14 spins with all-to-all anisotropic exchange: bounds from sums of squares

14 spins ½ in a fully symmetric state have ferromagnetic couplings along x and antiferromagnetic ones along y, in a field (15, 0, 15). On the 15 states of S = 7, with [S_x, S_y] = iS_z,
H = −3 S_x² + S_y² − 15 S_x − 15 S_z.
Bound the lowest eigenvalue E.

Bounds are rounded outwards (lower ones down, upper ones up). Gaps and percentages come from the printed numbers, unless stated otherwise.

A coherent state along the unit vector n has ⟨S_x²⟩ = 45.5 n_x² + 3.5, so ⟨H⟩ = −136.5 n_x² + 45.5 n_y² − 105 n_x − 105 n_z − 7. At n = (√0.924375, 0, 0.275), E ≤ −263.003. At the unrounded minimum the curvatures of ⟨H⟩/S are 51.66 and 67.60, so harmonic fluctuations would lower its −263.0038 by (√67.60 − √51.66)²/4, to −263.2713 (uncertified). With m the projection on the unrounded best n, the states m = 6 and 5 lie 59.6 and 113 above m = 7, and |⟨7|H|5⟩| ≈ 5.85. Mixing m ≥ 5 gives E ≤ −263.3067, m ≥ 3 gives E ≤ −263.3108 and m ≥ −1 gives E ≤ −263.3109.

Berezin–Lieb. H is an integral over coherent-state projectors, which resolve the identity, of a function found by S_x → 8 n_x and S_x² → 8·8.5 n_x² − 4. So E is at least that function's minimum on the sphere. The function is −204 n_x² + 68 n_y² − 120 n_x − 120 n_z + 8. Adding 265.2 (n² − 1) and completing squares, E ≥ 8 − 265.2 − 60²/61.2 − 60²/265.2 ≥ −329.599.

Real squares. Adding 4.03 times the Casimir S_x² + S_y² + S_z² = 56 gives H + 225.68 = 1.03 S_x² + 5.03 S_y² + 4.03 S_z² − 15 S_x − 15 S_z. Completing each square, E ≥ −225.68 − 7.5²/1.03 − 7.5²/4.03 ≥ −294.250. Equality would need the sharp values S_x ≈ 7.28, S_y = 0 and S_z ≈ 1.86, against ΔS_y ΔS_z ≥ |⟨S_x⟩|/2 ≈ 3.64.

Complex squares are positive too, and bring in the commutators:
A = 0.802 S_x + 0.257 iS_y − 5.382, A†A = 0.643204 S_x² + 0.066049 S_y² − 8.632728 S_x − 0.206114 S_z + 28.965924,
B = 3.802 S_z − 4.236 iS_y − 7.3715, B†B = 17.943696 S_y² + 14.455204 S_z² − 16.105272 S_x − 56.052886 S_z + 54.33901225.
With 3.802 times the Casimir,
H + 212.912 = 0.802 S_x² + 4.802 S_y² + 3.802 S_z² − 15 S_x − 15 S_z = A†A/0.802 + B†B/3.802 + r S_y² − 5.382²/0.802 − 7.3715²/3.802,
where r = 4.802 − 0.257²/0.802 − 4.236²/3.802 ≈ 0.00010 > 0. So E ≥ −212.912 − 5.382²/0.802 − 7.3715²/3.802 ≥ −263.322.

Diagonalization gives E ≤ −263.310978, which is about 0.307 below the best coherent state's −263.0038. Gaps are shares of that 0.307. The ground state's unrounded moments give ⟨A†A/0.802⟩ ≈ 0.0095, ⟨B†B/3.802⟩ ≈ 0.00057 and ⟨r S_y²⟩ ≈ 0.00031. The harmonic estimate is too high by 13%. The best sums of squares of polynomials of degree d in the spin give these bounds, beside the (uncertified) moments of their dual solutions. Each row has its own certificate, which isn't printed, so d = 1 can beat the rounded squares above.
d | operators | E ≥ | gap | ⟨S_x²⟩ | ⟨S_y²⟩ | ⟨S_z²⟩ | ⟨S_x⟩ | ⟨S_z⟩ | time
1 | 4 | −263.320936 | 3.2% | 45.48 | 3.02 | 7.50 | 6.72 | 1.94 | 20 ms
2 | 9 | −263.310980 | 0.00065% | 45.49 | 3.03 | 7.48 | 6.72 | 1.94 | 50 ms
exact | – | −263.310979 | – | 45.49 | 3.03 | 7.48 | 6.72 | 1.94 | –

For other spins, with the linear terms multiplied by S/7, the energy, that scale and each method's gap are below. The row S = 7 uses the figures above, and the others unrounded ones.
S | E ≤ | scale | Berezin–Lieb | real squares | d = 1 | d = 2
7/2 | −65.255 | 0.170 | 20541% | 9022% | 5.3% | 0.013%
7 | −263.310 | 0.307 | 21592% | 10078% | 3.2% | 0.00065%
14 | −1058.060 | 0.588 | 21953% | 10576% | 1.8% | ≤0.01%
28 | −4242.072 | 1.15 | 22104% | 10823% | 0.91% | ≤0.01%